Extinction rate of an epidemic with temporary immunity

Each site of an infinite chain is empty (0) or holds a particle (infected, I, or recovered and immune, R). Strings of adjacent sites change as follows:
I → R at rate 1
R → 0 at rate 0.75
I0 → II and 0I → II at rate 1 each
Bound the gap α above the empty state: the supremum of the rates at which the mean particle number decays exponentially from every finite start.

Bounds are rounded outwards (lower ones down, upper ones up). The percentage width comes from the printed bounds.

Let [w] count the occurrences of a pattern w, with * for any site, and let a prime denote the expected rate of change. Empty sites can be eliminated, as in [I0] = [I] − [II] − [IR]. Then
[I]′ = [I] − 2[II] − [IR] − [RI]
[R]′ = [I] − 0.75[R]
[II]′ = 2[I] − 4[II] − [IR] − [RI] + 2[I*I] − 2[III] − 2[IRI]
[IR]′ = [II] − 1.75[IR] + [I*R] − [IIR] − [IRR]
[RI]′ = [II] − 1.75[RI] + [R*I] − [RII] − [RRI]

Lower bounds. These equations need not close. It is enough to find a combination F, at least a multiple of the particle number, with F′ ≤ −γF in every finite configuration; then α ≥ γ.
- F = 50[I] + [R] has F′ = 51[I] − 0.75[R] − 100[II] − 50[IR] − 50[RI]. On the configurations I, R, II, IR, RI, RR, −F′/F is −1.02, 0.75, −0.02, −0.005, −0.005, 0.75. In general −F′ + 1.02F = 1.77[R] + 100[II] + 50[IR] + 50[RI] ≥ 0, which does not show decay.
- F = 100[I] + [R] − 67[II] − 23[IR] − 24[RI] = 33[I] + [R] + 24[0I] + 43[I0] + 20[IR] has F′ = −33[I] − 0.75[R] + 21[II] + 7.25[IR] + 9[RI] − 134[I*I] − 23[I*R] + 134[III] + 23[IIR] + 134[IRI] + 23[IRR] − 24[R*I] + 24[RII] + 24[RRI]. On the configurations I, R, II, IR, RI, RR, −F′/F is 0.33, 0.75, 0.34, 0.34, 0.32, 0.75. In general −F′ − 0.32F = 0.11[R] + [0I] + 1.44[II] + 0.11[IR] + 0.32[R0] + 0.32[RR] + 134[I0I] + 23[I0R] + 24[R0I] ≥ 0, so α ≥ 0.32.

Upper bounds. Ending the process once its particles span more than 2 sites only speeds the decay. The shapes I, R, II, IR, RI, RR then have the generator G = [[−3,1,2,0,0,0], [0,−0.75,0,0,0,0], [0,0,−4,1,1,0], [0.75,0,0,−2.75,0,1], [0.75,0,0,0,−2.75,1], [0,1.5,0,0,0,−1.5]]. The vector f = (11, 9, 8, 13, 13, 18) has −Gf = (8, 6.75, 6, 9.5, 9.5, 13.5) ≤ 0.750f, so α ≤ 0.750. Widths 1, 2, 3, 5, 7 with f optimized give 0.750, 0.750, 0.750, 0.639, 0.506 (the last in 2 s).

An F with F′ ≥ −γF likewise gives α ≤ γ. Linear programs over the patterns up to each length, verified in integers, give:
length | α ≥ | α ≤ | seconds
1 | fails (≈ −1.0) | 0.750 | 0.2
2 | 0.349 | 0.721 | 0.2
3 | 0.398 | 0.586 | 0.2
4 | 0.407 | 0.519 | 0.6
5 | 0.410 | 0.480 | 5

So 0.410 ≤ α ≤ 0.480, a width of 15% of the upper bound. Of the lengths tried, 2 is the first to prove exponential extinction.